Which orbitals need the T2′ condition

Example 1: crotonaldehyde, in the valence orbitals of 6-31G

Crotonaldehyde (C₄H₆O, SMILES C/C=C/C=O, with its heavy atoms numbered from the left). Its nuclei are fixed at these points, in Å:
C1 −0.179 −2.409 0
C2 0.402 −1.044 0
C3 −0.303 0.088 0
C4 0.327 1.401 0
O −0.259 2.454 0
H6 0.163 −2.958 0.877
H7 −1.266 −2.378 0
H8 0.163 −2.958 −0.877
H9 1.485 −0.994 0
H10 −1.384 0.077 0
H11 1.436 1.366 0
We keep 28 electrons in 26 localized RHF/6-31G valence orbitals, freeze 10 core electrons and leave out everything beyond the span of the intrinsic atomic orbitals (built on a minimal ANO-RCC basis). Filled in Hartree–Fock: 1 = σ(C1–C2), 2 = σ(C1–H6), 3 = σ(C1–H7), 4 = σ(C1–H8), 5 = σ(C2–C3), 6 = πz(C2–C3), 7 = σ(C2–H9), 8 = σ(C3–C4), 9 = σ(C3–H10), 10 = σ(C4–O), 11 = πz(C4–O), 12 = σ(C4–H11), 13 = sp(O), 14 = p(O). Empty: 15 = σ*(C1–C2), 16 = σ*(C1–H6), 17 = σ*(C1–H7), 18 = σ*(C1–H8), 19 = σ*(C2–C3), 20 = πz*(C2–C3), 21 = σ*(C2–H9), 22 = σ*(C3–C4), 23 = σ*(C3–H10), 24 = σ*(C4–O), 25 = πz*(C4–O), 26 = σ*(C4–H11).

H is the Hamiltonian in these orbitals, defined by its integrals rounded to doubles, and E₀ is its lowest singlet energy, in this finite basis and not the continuum. Energies are in millihartree, measured from the Hartree–Fock energy, rounded to −229.70266 hartree. Hartree–Fock means the solution that our iterations reach, which need not be the lowest. Bounds are proved, rounding errors included, and other numbers are only computed. The bounds are rounded outwards, and the windows between them come from the printed numbers, as do percentages. A solve can stop short of its optimum, usually by under 0.1 millihartree, so two solves of the same program can differ slightly.

A lower bound L comes from a semidefinite program that writes H − L as a sum of squares, plus terms that vanish at this electron number and spin. The P, Q and G conditions supply the squares O†O in which O is a sum of terms a_p a_q (P), of terms a†_p a†_q (Q), or of terms a†_p a_q and a constant (G). The T2′ condition supplies (C + u)†(C + u) + (C + v)(C + v)†, whose three-body parts cancel. Here C is a sum of cubic terms a†_p a_q a_r, and u and v are sums of single annihilators. We use the doublet part of T2′, in which C has spin ½ and is a sum of terms E_pq a_r, where E_pq = a†_p↑ a_q↑ + a†_p↓ a_q↓. The dual program minimizes the energy over one- and two-electron density matrices that give the vanishing terms a zero mean and no allowed square a negative one. No real state need have these relaxed density matrices. A square's mean is a quadratic form in its coefficients, so each condition says that this form's matrix has no negative eigenvalue. To write it, we normal-order the terms with respect to Hartree–Fock, and count distinct products of spin-orbital operators as orthonormal.

An upper bound comes from a trial state, for which we try two or more choices of orbitals and starting point, suggested by a rough solve with T2′, and keep the most promising. Apart from the bound, we compute the state's second-order perturbation correction, from a random sample of its terms if there are too many to sum.

A selected-CI trial state of about 500,000 determinants in localized orbitals gives E₀ ≤ −318.5, and second-order perturbation theory would lower its energy by 3.0. P, Q and G give E₀ ≥ −439.6, so the window between the bounds is 121.1 wide.

The whole T2′ matrix has rows for 26³ = 17576 index triples pqr. It gives E₀ ≥ −324.6, a window of 6.1. To see which orbitals it needs, we now allow only the triples with all three indices in a set A, and let u and v range over all orbitals. Each round tries adding each group of orbitals to A, and also loosening the rule so that a triple needs one index fewer in A, and keeps the change that gains most per new triple. We stop once we have 94% of the whole matrix's gain or 70% of its triples, or when only one group is left. A group's change in occupation is the sum of |occupation − Hartree–Fock occupation| over its orbitals.
group | orbitals | change in occupation in the trial state | in the relaxed density matrices of P, Q and G
σ(C1–C2) | 1, 15 | 0.046 | 0.072
C–H bonds | 2–4, 7, 9, 12, 16–18, 21, 23, 26 | 0.268 | 0.385
σ(C2–C3) | 5, 19 | 0.039 | 0.060
πz(C2–C3) | 6, 20 | 0.157 | 0.224
σ(C3–C4) | 8, 22 | 0.046 | 0.073
σ(C4–O) | 10, 24 | 0.040 | 0.054
πz(C4–O) | 11, 25 | 0.155 | 0.216
filled(O) | 13, 14 | 0.013 | 0.040

Before trying a change, we find the lowest and the fifth-lowest eigenvalue of the enlarged T2′ matrix at the present relaxed density matrices, in thousandths. A negative eigenvalue is a violation, and any above −0.05 is shown as 0. We also find the excess pair energy: how much lower the relaxed density matrices put the mean of H's double excitations ij → ab, from occupied to empty orbitals, than the trial state does. It counts the excitations whose four indices would contain an allowed triple for the first time. We leave it out where it is negligible for every change, and altogether if the relaxed one-electron density matrix, with either none or all of the triples, is far from the trial state's.

We start with C–H bonds and πz(C2–C3), where the trial state changes the occupations most. That allows 14³ = 2744 triples and gives E₀ ≥ −428.1, a window of 109.6.

Round 1, with A = {2–4, 6, 7, 9, 12, 16–18, 20, 21, 23, 26}.
change | new triples | lowest eigenvalue | fifth | excess pair energy
σ(C1–C2) | 1352 | −19.3 | −11.0 | 16.8
σ(C2–C3) | 1352 | −14.8 | −8.3 | 18.7
σ(C3–C4) | 1352 | −13.6 | −7.9 | 19.3
σ(C4–O) | 1352 | −5.6 | −3.7 | 7.6
πz(C4–O) | 1352 | −12.7 | −7.7 | 11.2
filled(O) | 1352 | −5.5 | −1.7 | 1.7
looser rule | 7056 | −22.9 | −19.5 | 30.4
Gains (here and below, from the unrounded bounds), largest first: looser rule 35.0, σ(C1–C2) 20.1, σ(C2–C3) 9.0, σ(C3–C4) 7.1, πz(C4–O) 3.5, σ(C4–O) 1.2, filled(O) 1.0.
We add σ(C1–C2), which allows 16³ = 4096 triples and gives E₀ ≥ −408.0, a window of 89.5.

Round 2, with A = {1–4, 6, 7, 9, 12, 15–18, 20, 21, 23, 26}.
change | new triples | lowest eigenvalue | fifth | excess pair energy
σ(C2–C3) | 1736 | −17.4 | −10.1 | 17.1
σ(C3–C4) | 1736 | −14.8 | −8.8 | 18.8
σ(C4–O) | 1736 | −6.4 | −4.0 | 7.7
πz(C4–O) | 1736 | −14.4 | −8.6 | 11.6
filled(O) | 1736 | −5.5 | −2.1 | 1.8
looser rule | 7680 | −22.0 | −17.9 | 22.8
Gains, largest first: looser rule 30.4, σ(C2–C3) 18.0, σ(C3–C4) 10.2, πz(C4–O) 5.0, σ(C4–O) 1.8, filled(O) 1.3.
We add σ(C2–C3), which allows 18³ = 5832 triples and gives E₀ ≥ −390.0, a window of 71.5.

Round 3, with A = {1–7, 9, 12, 15–21, 23, 26}.
change | new triples | lowest eigenvalue | fifth | excess pair energy
σ(C3–C4) | 2168 | −17.4 | −11.2 | 17.7
σ(C4–O) | 2168 | −7.2 | −4.9 | 8.1
πz(C4–O) | 2168 | −16.9 | −10.0 | 11.3
filled(O) | 2168 | −5.6 | −2.5 | 2.1
looser rule | 7776 | −19.7 | −14.9 | 14.5
Gains, largest first: looser rule 26.8, σ(C3–C4) 19.3, πz(C4–O) 8.9, σ(C4–O) 3.2, filled(O) 2.2.
We add σ(C3–C4), which allows 20³ = 8000 triples and gives E₀ ≥ −370.7, a window of 52.2.

Round 4, with A = {1–9, 12, 15–23, 26}.
change | new triples | lowest eigenvalue | fifth | excess pair energy
σ(C4–O) | 2648 | −10.0 | −6.9 | 7.9
πz(C4–O) | 2648 | −19.9 | −13.6 | 12.7
filled(O) | 2648 | −7.0 | −4.6 | 2.5
looser rule | 7200 | −18.0 | −12.4 | 9.3
Gains, largest first: looser rule 24.2, πz(C4–O) 16.4, σ(C4–O) 10.0, filled(O) 6.6.
We add πz(C4–O), which allows 22³ = 10648 triples and gives E₀ ≥ −354.3, a window of 35.8.

Round 5, with A = {1–9, 11, 12, 15–23, 25, 26}.
change | new triples | lowest eigenvalue | fifth | excess pair energy
σ(C4–O) | 3176 | −15.3 | −8.2 | 9.2
filled(O) | 3176 | −6.4 | −4.6 | 3.0
looser rule | 5808 | −15.9 | −9.5 | 6.4
Gains, largest first: looser rule 22.1, σ(C4–O) 17.2, filled(O) 9.0.
We add σ(C4–O), which allows 24³ = 13824 triples and gives E₀ ≥ −337.1, a window of 18.6.

So 79% of the triples gain 102.5 of the possible 115.0, or 89%.

Example 2: propynal, in the valence orbitals of 6-31G

The definitions and methods carry over from above, with every symbol now referring to this example.

Propynal (C₃H₂O, SMILES C#CC=O, with its heavy atoms numbered from the left). Its nuclei are fixed at these points, in Å:
C1 −0.144 −1.855 0
C2 0.105 −0.679 0
C3 0.399 0.721 0
O −0.412 1.606 0
H5 −0.352 −2.885 0
H6 1.491 0.92 0
We keep 20 electrons in 18 localized RHF/6-31G valence orbitals, freeze 8 core electrons and leave out everything beyond the span of the intrinsic atomic orbitals (built on a minimal ANO-RCC basis). Filled in Hartree–Fock: 1 = σ(C1–C2), 2 = πz(C1–C2), 3 = π(C1–C2), 4 = σ(C1–H5), 5 = σ(C2–C3), 6 = σ(C3–O), 7 = πz(C3–O), 8 = σ(C3–H6), 9 = sp(O), 10 = p(O). Empty: 11 = σ*(C1–C2), 12 = πz*(C1–C2), 13 = π*(C1–C2), 14 = σ*(C1–H5), 15 = σ*(C2–C3), 16 = σ*(C3–O), 17 = πz*(C3–O), 18 = σ*(C3–H6).

Energies are in millihartree, measured from the Hartree–Fock energy, rounded to −189.45766 hartree.

A selected-CI trial state of about 2 million determinants in localized orbitals gives E₀ ≤ −263.3, and second-order perturbation theory would lower its energy by 0.08. P, Q and G give E₀ ≥ −336.5, so the window between the bounds is 73.2 wide.

The whole T2′ matrix has rows for 18³ = 5832 index triples pqr. It gives E₀ ≥ −266.4, a window of 3.1. To see which orbitals it needs, we now allow only the triples with at least two indices in a set A, and let u and v range over all orbitals.
group | orbitals | change in occupation in the trial state | in the relaxed density matrices of P, Q and G
σ(C1–C2) | 1, 11 | 0.035 | 0.046
πz(C1–C2) | 2, 12 | 0.146 | 0.203
π(C1–C2) | 3, 13 | 0.141 | 0.177
σ(C1–H5) | 4, 14 | 0.041 | 0.059
σ(C2–C3) | 5, 15 | 0.046 | 0.072
σ(C3–O) | 6, 16 | 0.042 | 0.054
πz(C3–O) | 7, 17 | 0.165 | 0.228
σ(C3–H6) | 8, 18 | 0.051 | 0.070
sp(O) | 9 | 0.005 | 0.009
p(O) | 10 | 0.010 | 0.032

Round 1, with A empty.
change | new triples | lowest eigenvalue | fifth | excess pair energy
σ(C1–C2) | 200 | −2.6 | −1.1 | 7.4
πz(C1–C2) | 200 | −4.9 | −1.8 | 14.9
π(C1–C2) | 200 | −6.0 | −3.7 | 14.7
σ(C1–H5) | 200 | −6.1 | −5.3 | 6.9
σ(C2–C3) | 200 | −5.6 | −3.6 | 15.2
σ(C3–O) | 200 | −2.3 | −1.2 | 8.2
πz(C3–O) | 200 | −4.4 | −0.9 | 13.6
σ(C3–H6) | 200 | −4.7 | −3.5 | 8.0
sp(O) | 52 | 0 | 0 | 0.7
p(O) | 52 | 0 | 0 | 1.1
Gains (here and below, from the unrounded bounds), largest first: σ(C1–H5) 2.7, σ(C3–H6) 1.6, σ(C2–C3) 1.4, π(C1–C2) 1.1, σ(C1–C2) 0.52, πz(C1–C2) 0.43, σ(C3–O) 0.39, πz(C3–O) 0.36, sp(O) 0.01, p(O) 0.01.
We add σ(C1–H5), which allows 2³ + 3·2²·16 = 200 triples and gives E₀ ≥ −333.7, a window of 70.4.

Round 2, with A = {4, 14}.
change | new triples | lowest eigenvalue | fifth | excess pair energy
σ(C1–C2) | 536 | −6.6 | −5.0 | 10.7
πz(C1–C2) | 536 | −6.9 | −4.6 | 13.7
π(C1–C2) | 536 | −7.1 | −5.1 | 13.0
σ(C2–C3) | 536 | −6.6 | −5.0 | 16.1
σ(C3–O) | 536 | −3.4 | −2.5 | 8.4
πz(C3–O) | 536 | −5.5 | −3.4 | 14.2
σ(C3–H6) | 536 | −8.1 | −4.1 | 8.1
sp(O) | 232 | −0.7 | −0.3 | 0.8
p(O) | 232 | −2.1 | −0.6 | 1.2
looser rule | 1536 | −12.7 | −7.0 | 4.7
Gains, largest first: looser rule 7.9, σ(C1–C2) 4.6, π(C1–C2) 3.6, σ(C2–C3) 3.3, πz(C1–C2) 3.0, σ(C3–H6) 2.0, πz(C3–O) 1.2, σ(C3–O) 0.75, p(O) 0.14, sp(O) 0.06.
We add σ(C1–C2), which allows 4³ + 3·4²·14 = 736 triples and gives E₀ ≥ −329.1, a window of 65.8.

Round 3, with A = {1, 4, 11, 14}.
change | new triples | lowest eigenvalue | fifth | excess pair energy
πz(C1–C2) | 776 | −8.0 | −4.9 | 10.9
π(C1–C2) | 776 | −7.5 | −5.2 | 9.3
σ(C2–C3) | 776 | −10.8 | −7.7 | 19.3
σ(C3–O) | 776 | −3.5 | −2.6 | 8.7
πz(C3–O) | 776 | −6.4 | −4.6 | 14.7
σ(C3–H6) | 776 | −8.4 | −4.5 | 8.5
sp(O) | 364 | −0.8 | −0.3 | 0.8
p(O) | 364 | −1.7 | −1.1 | 1.4
looser rule | 2352 | −11.1 | −7.6 | 5.4
Gains, largest first: looser rule 15.7, σ(C2–C3) 8.2, π(C1–C2) 5.5, πz(C1–C2) 5.1, σ(C3–H6) 3.0, πz(C3–O) 2.4, σ(C3–O) 1.5, p(O) 0.41, sp(O) 0.12.
We add σ(C2–C3), which allows 6³ + 3·6²·12 = 1512 triples and gives E₀ ≥ −320.9, a window of 57.6.

Round 4, with A = {1, 4, 5, 11, 14, 15}.
change | new triples | lowest eigenvalue | fifth | excess pair energy
πz(C1–C2) | 920 | −9.9 | −6.6 | 8.4
π(C1–C2) | 920 | −6.7 | −5.8 | 6.8
σ(C3–O) | 920 | −6.9 | −5.4 | 11.0
πz(C3–O) | 920 | −9.2 | −7.1 | 14.3
σ(C3–H6) | 920 | −13.6 | −8.2 | 11.4
sp(O) | 448 | −1.4 | −0.7 | 1.5
p(O) | 448 | −4.5 | −3.4 | 5.4
looser rule | 2592 | −16.4 | −9.9 | 11.9
Gains, largest first: looser rule 26.0, σ(C3–H6) 8.4, πz(C3–O) 7.5, πz(C1–C2) 6.1, σ(C3–O) 6.1, π(C1–C2) 6.0, p(O) 2.6, sp(O) 0.51.
We loosen the rule to at least one index in A, which allows 18³ − 12³ = 4104 triples and gives E₀ ≥ −295.0, a window of 31.7.

So 70% of the triples gain 41.5 of the possible 70.1, or 59%.

Example 3: propiolic acid with the three bonds at C3 each 16° out of plane, in the valence orbitals of 6-31G

The definitions and methods carry over from above, with every symbol now referring to this example.

Propiolic acid (C₃H₂O₂, SMILES C#CC(=O)O, with its heavy atoms numbered from the left), with the three bonds at C3 each 16° out of plane. Its nuclei are fixed at these points, in Å:
C1 0.215 −0.048 −2.097
C2 −0.043 −0.001 −0.926
C3 −0.353 0.12 0.477
O4 0.033 1.115 1.029
O5 0.025 −1.04 1.024
H6 0.441 −0.101 −3.121
H7 0.178 −0.927 1.976
We keep 26 electrons in 22 localized RHF/6-31G valence orbitals, freeze 10 core electrons and leave out everything beyond the span of the intrinsic atomic orbitals (built on a minimal ANO-RCC basis). Filled in Hartree–Fock: 1 = σ(C1–C2), 2 = π(C1–C2), 3 = π′(C1–C2), 4 = σ(C1–H6), 5 = σ(C2–C3), 6 = σ(C3–O4), 7 = π(C3–O4), 8 = σ(C3–O5), 9 = sp(O4), 10 = p(O4), 11 = sp(O5), 12 = p(O5), 13 = σ(O5–H7). Empty: 14 = σ*(C1–C2), 15 = π*(C1–C2), 16 = π*′(C1–C2), 17 = σ*(C1–H6), 18 = σ*(C2–C3), 19 = σ*(C3–O4), 20 = π*(C3–O4), 21 = σ*(C3–O5), 22 = σ*(O5–H7).

Energies are in millihartree, measured from the Hartree–Fock energy, rounded to −264.25286 hartree.

A selected-CI trial state of about 1 million determinants in localized orbitals gives E₀ ≤ −306.4, and second-order perturbation theory would lower its energy by 1.2. P, Q and G give E₀ ≥ −391.3, so the window between the bounds is 84.9 wide.

The whole T2′ matrix has rows for 22³ = 10648 index triples pqr. It gives E₀ ≥ −311.3, a window of 4.9. To see which orbitals it needs, we now allow only the triples with at least two indices in a set A, and let u and v range over all orbitals.
group | orbitals | change in occupation in the trial state | in the relaxed density matrices of P, Q and G
σ(C1–C2) | 1, 14 | 0.034 | 0.046
π(C1–C2) | 2, 3, 15, 16 | 0.286 | 0.382
σ(C1–H6) | 4, 17 | 0.041 | 0.059
σ(C2–C3) | 5, 18 | 0.051 | 0.083
σ(C3–O4) | 6, 19 | 0.041 | 0.055
π(C3–O4) | 7, 20 | 0.167 | 0.245
σ(C3–O5) | 8, 21 | 0.057 | 0.075
sp(O4) | 9 | 0.004 | 0.008
p(O4) | 10 | 0.014 | 0.036
sp(O5) | 11 | 0.006 | 0.014
p(O5) | 12 | 0.015 | 0.030
σ(O5–H7) | 13, 22 | 0.046 | 0.061

We start with π(C1–C2), where the trial state changes the occupations most. That allows 4³ + 3·4²·18 = 928 triples and gives E₀ ≥ −385.1, a window of 78.7.

Round 1, with A = {2, 3, 15, 16}.
change | new triples | lowest eigenvalue | fifth | excess pair energy
σ(C1–C2) | 1016 | −8.6 | −5.9 | 6.5
σ(C1–H6) | 1016 | −8.0 | −6.6 | 4.3
σ(C2–C3) | 1016 | −11.1 | −7.9 | 14.2
σ(C3–O4) | 1016 | −6.3 | −4.5 | 10.8
π(C3–O4) | 1016 | −11.7 | −7.6 | 15.2
σ(C3–O5) | 1016 | −7.4 | −5.1 | 12.4
sp(O4) | 472 | −1.1 | −0.6 | 1.2
p(O4) | 472 | −4.0 | −2.0 | 2.4
sp(O5) | 472 | −1.6 | −0.9 | 1.8
p(O5) | 472 | −2.7 | −1.3 | 2.2
σ(O5–H7) | 1016 | −8.6 | −5.3 | 5.5
looser rule | 3888 | −21.6 | −14.4 | 9.6
Gains (here and below, from the unrounded bounds), largest first: looser rule 19.7, σ(C2–C3) 9.2, σ(C1–H6) 8.1, σ(C1–C2) 8.0, π(C3–O4) 6.0, σ(C3–O4) 3.1, σ(C3–O5) 2.9, σ(O5–H7) 2.1, p(O4) 0.81, p(O5) 0.50, sp(O5) 0.28, sp(O4) 0.22.
We add σ(C2–C3), which allows 6³ + 3·6²·16 = 1944 triples and gives E₀ ≥ −375.8, a window of 69.4.

Round 2, with A = {2, 3, 5, 15, 16, 18}.
change | new triples | lowest eigenvalue | fifth | excess pair energy
σ(C1–C2) | 1256 | −7.7 | −5.7 | 5.4
σ(C1–H6) | 1256 | −9.2 | −6.8 | 4.4
σ(C3–O4) | 1256 | −8.0 | −5.9 | 11.6
π(C3–O4) | 1256 | −11.1 | −7.9 | 13.4
σ(C3–O5) | 1256 | −9.7 | −6.5 | 13.2
sp(O4) | 604 | −1.9 | −1.0 | 1.6
p(O4) | 604 | −5.4 | −2.8 | 3.7
sp(O5) | 604 | −2.1 | −1.3 | 2.3
p(O5) | 604 | −3.0 | −1.9 | 2.8
σ(O5–H7) | 1256 | −10.3 | −6.6 | 6.3
looser rule | 4608 | −17.7 | −15.2 | 12.1
Gains, largest first: looser rule 27.5, π(C3–O4) 11.3, σ(C1–C2) 10.1, σ(C1–H6) 9.5, σ(C3–O4) 8.2, σ(C3–O5) 7.9, σ(O5–H7) 4.3, p(O4) 2.7, p(O5) 1.3, sp(O4) 0.99, sp(O5) 0.91.
We add π(C3–O4), which allows 8³ + 3·8²·14 = 3200 triples and gives E₀ ≥ −364.6, a window of 58.2.

Round 3, with A = {2, 3, 5, 7, 15, 16, 18, 20}.
change | new triples | lowest eigenvalue | fifth | excess pair energy
σ(C1–C2) | 1400 | −7.2 | −5.2 | 4.6
σ(C1–H6) | 1400 | −8.1 | −5.7 | 3.6
σ(C3–O4) | 1400 | −7.2 | −5.0 | 9.6
σ(C3–O5) | 1400 | −9.7 | −6.9 | 11.5
sp(O4) | 688 | −1.5 | −1.0 | 1.1
p(O4) | 688 | −3.4 | −2.4 | 2.6
sp(O5) | 688 | −2.3 | −1.7 | 2.5
p(O5) | 688 | −5.4 | −3.4 | 4.4
σ(O5–H7) | 1400 | −10.7 | −7.1 | 6.4
looser rule | 4704 | −13.2 | −10.8 | 9.6
Gains, largest first: looser rule 29.4, σ(C3–O5) 12.8, σ(C1–C2) 10.0, σ(C3–O4) 9.6, σ(C1–H6) 9.4, σ(O5–H7) 6.4, p(O5) 3.7, p(O4) 2.8, sp(O5) 1.6, sp(O4) 1.5.
We add σ(C3–O5), which allows 10³ + 3·10²·12 = 4600 triples and gives E₀ ≥ −351.7, a window of 45.3.

Round 4, with A = {2, 3, 5, 7, 8, 15, 16, 18, 20, 21}.
change | new triples | lowest eigenvalue | fifth | excess pair energy
σ(C1–C2) | 1448 | −7.0 | −5.0 | 4.2
σ(C1–H6) | 1448 | −8.0 | −5.7 | 3.3
σ(C3–O4) | 1448 | −6.4 | −4.8 | 8.1
sp(O4) | 724 | −1.5 | −0.8 | 1.2
p(O4) | 724 | −3.8 | −2.2 | 3.3
sp(O5) | 724 | −1.7 | −1.3 | 1.9
p(O5) | 724 | −3.6 | −2.2 | 2.1
σ(O5–H7) | 1448 | −9.5 | −5.6 | 5.5
looser rule | 4320 | −9.7 | −8.1 | 7.0
Gains, largest first: looser rule 27.0, σ(C3–O4) 11.4, σ(C1–C2) 9.7, σ(C1–H6) 9.1, σ(O5–H7) 8.8, p(O4) 3.7, p(O5) 2.7, sp(O5) 2.2, sp(O4) 1.8.
We add σ(C3–O4), which allows 12³ + 3·12²·10 = 6048 triples and gives E₀ ≥ −340.4, a window of 34.0.

Round 5, with A = {2, 3, 5–8, 15, 16, 18–21}.
change | new triples | lowest eigenvalue | fifth | excess pair energy
σ(C1–C2) | 1400 | −6.4 | −4.6 | 3.8
σ(C1–H6) | 1400 | −7.3 | −4.8 | 3.0
sp(O4) | 712 | −0.8 | −0.5 | 0.2
p(O4) | 712 | −2.3 | −1.5 | 0.4
sp(O5) | 712 | −1.5 | −1.2 | 1.2
p(O5) | 712 | −3.2 | −1.7 | 1.3
σ(O5–H7) | 1400 | −8.0 | −5.3 | 4.3
looser rule | 3600 | −7.7 | −6.8 | 2.8
Gains, largest first: looser rule 20.8, σ(C1–C2) 9.1, σ(O5–H7) 8.8, σ(C1–H6) 8.7, p(O4) 2.9, p(O5) 2.4, sp(O5) 2.2, sp(O4) 1.0.
We add σ(C1–C2), which allows 14³ + 3·14²·8 = 7448 triples and gives E₀ ≥ −331.3, a window of 24.9.

Round 6, with A = {1–3, 5–8, 14–16, 18–21}.
change | new triples | lowest eigenvalue | fifth | excess pair energy
σ(C1–H6) | 1256 | −5.3 | −3.6 | 1.5
sp(O4) | 652 | −0.8 | −0.5 | 0.1
p(O4) | 652 | −2.1 | −1.3 | 0.4
sp(O5) | 652 | −1.5 | −1.1 | 1.1
p(O5) | 652 | −3.2 | −1.5 | 1.2
σ(O5–H7) | 1256 | −7.9 | −5.0 | 4.2
looser rule | 2688 | −6.3 | −4.7 | 2.1
Gains, largest first: looser rule 15.6, σ(O5–H7) 8.4, σ(C1–H6) 7.6, p(O4) 2.7, p(O5) 2.3, sp(O5) 2.2, sp(O4) 0.98.
We add σ(O5–H7), which allows 16³ + 3·16²·6 = 8704 triples and gives E₀ ≥ −322.8, a window of 16.4.

So 82% of the triples gain 68.5 of the possible 80.0, or 86%.